The second G° level of three bosons on a centre of charge 6, by projecting the repulsion

Three identical spinless bosons of unit mass and charge −1 move around a fixed charge Z = 6. In the continuum and in atomic units, H = Σᵢ(pᵢ²/2 − 6/rᵢ) + Σᵢ<ⱼ 1/rᵢⱼ. The sector G° has L = 4 and odd parity, with multiplets at E₁ ≤ E₂ ≤ …. Enclose E₂.

Bounds and ranges are rounded outwards (lower ends down, upper ends up), with levels without repulsion and the blocks' levels rounded down. The shares kept and each step's gap come from the printed numbers.

Without repulsion the orbitals lie at −18/n², and G° begins with 1s2p5g at −23.22; 1s2p6g at −23; 1s2p7g at −22.868. So E₂ ≥ −23. As Z → ∞ the second level becomes 1s2p6g. The hydrogenic Slater integrals of 1s2p6g, in units of Z, are F⁰ = 59/243, G¹ = 112/2187 for 1s2p; F⁰ = 0.02778, G⁴ = 1.071×10⁻⁷ for 1s6g; F⁰ = 0.02777, F² = 0.001510, G³ = 1.174×10⁻⁴, G⁵ = 8.265×10⁻⁵ for 2p6g.

For a projector P on pair functions, Cauchy–Schwarz gives 1/r₁₂ ≥ P(P r₁₂ P)⁻¹P (Bazley). With a single function this replaces ⟨1/r₁₂⟩ by 1/⟨r₁₂⟩. At Z = 6 the three pairs of 1s2p6g G° are:
pair | number | ⟨1/r₁₂⟩ | ⟨r₁₂⟩ | share kept
1s2p P° | 1 | F⁰ + G¹/3 = 1.559 | 0.8514 | 75%
1s6g G | 1 | F⁰ + G⁴/9 = 0.1667 | 7.338 | 82%
2p6g G° | 1 | F⁰ − F²/5 − G³/21 + G⁵/33 = 0.1648 | 7.388 | 82%
Summed over pairs, that keeps 1.45 of a repulsion of 1.89.

Let P cover all pairs from 1s, 2p, 5g–6g, so that a boson outside this set feels no repulsion. Lower all omitted orbitals of each l to the first of them, written for instance ≥7g (Fox). This comparison Hamiltonian splits into blocks. The inner block, with all three in the set, has seven states, starting at −21.648 and −21.486. The others have infinitely degenerate levels. Here are the lowest few, one for each symmetry of the core, which is named by its largest component:
1s2p P° + ≥7g: −21.326 − 18/49 ≥ −21.694
1s + ≥3d, ≥4f: −18.000 − 18/9 − 18/16 ≥ −21.125
1s5g G + ≥3p: −18.502 − 18/9 ≥ −20.502
The first undercuts −21.486, so E₂ ≥ −21.694.

Next we add hydrogenic shells or compact orbitals r^(l+j) exp(−4.8r), j = 0, 1, …, whose one-boson levels are also replaced by lower bounds. Compact (1,1) means one s and one p in all. At each step E₂ lies above the lesser of the two block columns, and below full CI in the same orbitals, all verified in interval arithmetic. Gaps are relative to 1.685, the best CI energy's rise above −23, and times leave out the integrals and the other moves.
step | added | states | inner block's second level | lowest other block | CI | gap | seconds | other moves tried, and their gaps
1 | 1s, 2p, 5g–6g | 7 | −21.486 | P° + ≥7g at −21.694 | −21.031 | 39% | 0.04 | –
2 | 7g–8g | 26 | −21.549 | P° + ≥9g at −21.549 | −21.163 | 23% | 0.02 | compact (1,1): 27%
3 | compact (1,1) | 60 | −21.435 | P° + ≥9g at −21.434 | −21.260 | 10% | 0.02 | 3p, 9g: 15%
4 | compact (2,2,1) | 141 | −21.356 | P° + ≥9g at −21.355 | −21.302 | 3.2% | 0.04 | 3p, 9g: 6.9%
5 | compact (3,3,2,1) | 411 | −21.342 | P° + ≥9g at −21.341 | −21.312 | 1.8% | 0.1 | 3p, 9g: 2.4%
6 | compact (5,4,3,2) | 886 | −21.335 | P° + ≥9g at −21.334 | −21.315 | 1.2% | 0.1 | 3p, 9g: 1.6%
7 | compact (7,6,5,4,3) | 4162 | −21.328 | P° + ≥9g at −21.328 | −21.315 | 0.77% | 0.5 | 3p, 9g: 1.2%
8 | 3p, 9g | 5200 | −21.328 | P° + ≥10g at −21.285 | −21.315 | 0.77% | 0.7 | –
Step 2 moves the limiting block's ≥7g to ≥9g, worth 18(1/49 − 1/81) = 0.145, and the bound, now set by the inner block, gains 0.145. Thus −21.328 ≤ E₂ ≤ −21.315, from step 8.

These diagnostics are uncertified, and use unrounded values. The last CI state's repulsion of 1.48 comes mainly from the pair symmetries below. The fourth column is the share that the projection misses in each step's own CI state. The last is how far the second inner level, whichever state that then is, falls if this symmetry's repulsion is dropped.
symmetry | pairs | repulsion | missed at steps 1–8 | fall
P° | 1.00 | 1.26 | 25%, 25%, 5.9%, 2.8%, 1.8%, 1.3%, 0.85%, 0.85% | 1.40
G | 1.00 | 0.112 | 14%, 0.15%, 0.15%, 0.15%, 0.15%, 0.15%, 0.087%, 0.084% | 0.127
G° | 1.00 | 0.111 | 14%, 0.51%, 0.57%, 0.63%, 0.66%, 0.67%, 0.61%, 0.61% | 0.124
In all 0.011 is missed, 93% of it in P° pairs, against a last gap of 0.013. Traces aside, the CI state (in brackets, the inner block's) has 1.000 (1.000) s, 1.000 (1.000) p and 1.000 (1.000) g bosons, and in unscreened orbitals it includes 59% (58%) 1s2p7g, 20% (21%) 1s2p6g, 14% (14%) 1s2p5g and 2.3% (2.2%) 1s2p8g.

A core with L = 0 and even parity can't couple with a free boson to G°. The G° continuum starts at the lowest P° level of two bosons, which a separate calculation puts in [−21.094, −21.093]. So E₂ is bound by 0.221 to 0.235. Step 8's other eigenvalues put E₁ in [−21.427, −21.414]. With the inner block's next level in place of its second, the lower bound on E₃ first clears −21.315 at step 8, with −21.285, which proves E₃ − E₂ ≥ 0.030.

Beyond first order, Δ = E₂ + (23/36)Z² − 0.31511Z lies in [−0.219, −0.205]. Projection and CI at other charges give:
Z = 4 (1s, 2p–3p, 3d, 5g–12g + 25 compact): E₂ in [−9.1714, −9.1663], Δ in [−0.2097, −0.2045]
Z = 10 (1s, 2p–4p, 5g–9g + 25 compact): E₂ in [−60.975, −60.944], Δ in [−0.238, −0.206]